Casimir inequalities for a spin-½ Heisenberg strip with four sites and three squares per cell

Each cell n ∈ ℤ has spins aₙ, bₙ, cₙ and dₙ of length ½ (ħ = 1), and

H = Σₙ [aₙ·bₙ + aₙ·cₙ + aₙ·aₙ₊₁ + bₙ·dₙ + cₙ·dₙ + dₙ·aₙ₊₁].

Bound the ground-state energy per cell, e, in exact rationals by adding angular momenta.

Bounds and percentage ranges are rounded outwards (lower ends down, upper ends up). The gap and percentages come from the printed bounds.

Averaged over n, let x = ⟨aₙ·bₙ + aₙ·cₙ⟩/2, y = ⟨aₙ·aₙ₊₁⟩, z = ⟨bₙ·dₙ + cₙ·dₙ⟩/2 and u = ⟨dₙ·aₙ₊₁⟩, so that e = 2x + y + 2z + u. A block here is two groups of spins, with one coupling inside each and one between them. The pairs in a group of total length A add up to [A(A + 1) − Σs(s + 1)]/2, and groups of lengths A ≥ B have a scalar product in [−B(A + 1), AB]. A block's lowest level, averaged over its images under the lattice's symmetries, is a linear inequality on the means, and a linear program combines these.

Single bonds give x ≥ −3/4, y ≥ −3/4, z ≥ −3/4 and u ≥ −3/4, so e ≥ −3/2 − 3/4 − 3/2 − 3/4 = −9/2 = −4.5.

Blocks of three spins:
- a₁·(b₁ + c₁) ≥ −½×(1 + 1), so x ≥ −1/2 (the last optimum had −3/4).
- a₂·(d₁ + b₂) ≥ −½×(1 + 1), so x + u ≥ −1 (was −3/2).
- a₂·(a₁ + a₃) ≥ −½×(1 + 1), so y ≥ −1/2 (was −3/4).
- d₁·(b₁ + c₁) ≥ −½×(1 + 1), so z ≥ −1/2 (was −3/4).
Then e = x + (x + u) + y + 2z ≥ −1/2 − 1 − 1/2 − 1 = −3. An optimal point is x = −1/2, y = −1/2, z = −1/2, u = −1/2.

Blocks of four spins:
- a₁·(b₁ + c₁ + a₂) ≥ −½×(3/2 + 1), so 2x + y ≥ −5/4 (was −3/2).
- d₁·(b₁ + c₁ + a₂) ≥ −½×(3/2 + 1), so 2z + u ≥ −5/4 (was −3/2).
Then e = (2x + y) + (2z + u) ≥ −5/4 − 5/4 = −5/2 = −2.5. An optimal point is x = −5/12, y = −5/12, z = −5/12, u = −5/12. Such blocks of five or six gain nothing in x, y, z and u alone.

All two-group blocks of up to six among nine consecutive spins (ordered a₁, b₁, c₁, d₁, a₂, …), with 21 unknowns, stay at −5/2.

From above, take products of blocks in which two groups at full length are coupled to their least total spin. The projection theorem gives the moments, and a bond between blocks has their product. Periods of 1 and 2 cells were searched.
- Single spins, repeated every two cells: point a₁, d₁, b₂, c₂ up and b₁, c₁, a₂, d₂ down. Then x = −1/4, y = −1/4, z = −1/4 and u = −1/4, so e ≤ −3/2 = −1.5.
- Pairs: nothing lower was found.
- Up to five spins, repeated every cell: couple a₁ + d₁ (spin 1) with b₁ + c₁ (spin 1) to a singlet, so that, for example, ⟨a₁·b₁⟩ = −1/2. Then x = −1/2, y = 0, z = −1/2 and u = 0, so e ≤ −2.

Numerically, locally translation-invariant density matrices on 11 spins certify e ≥ −2.267 (0.8 s for the best cluster tried), and a matrix-product state of bond dimension 32 certifies e ≤ −2.237 (0.7 s). The gap between the rational bounds −5/2 and −2 is 0.500, about 22% of |e| ≈ 2.237. By the numerical bounds, the rational lower bound's own error is 46 to 53% of that gap.

The matrix-product state has x = −0.421, y = −0.219, z = −0.471 and u = −0.235 (uncertified). Its excess over −5/2 is the sum of each inequality's slack times its multiplier:

inequality | slack | multiplier | product
2x + y ≥ −5/4 | 0.189 | 1 | 0.189
2z + u ≥ −5/4 | 0.073 | 1 | 0.073

These products, from the rounded means, add up to 0.262.

With coupling J on the u bonds, e = 2x + y + 2z + Ju. Other blocks then matter too:
- a₂·(d₁ + b₂ + c₂ + a₃) ≥ −½×(2 + 1), so 2x + y + u ≥ −3/2.
- a₂·(a₁ + d₁) ≥ −½×(1 + 1), so y + u ≥ −1.

J | optimal x, y, z, u | e ≥
0 to 2 | −1/2, −1/4, −1/2, −1/4 | −9/4 − (1/4)J
2 to 4 | −1/4, −1/4, −1/4, −3/4 | −5/4 − (3/4)J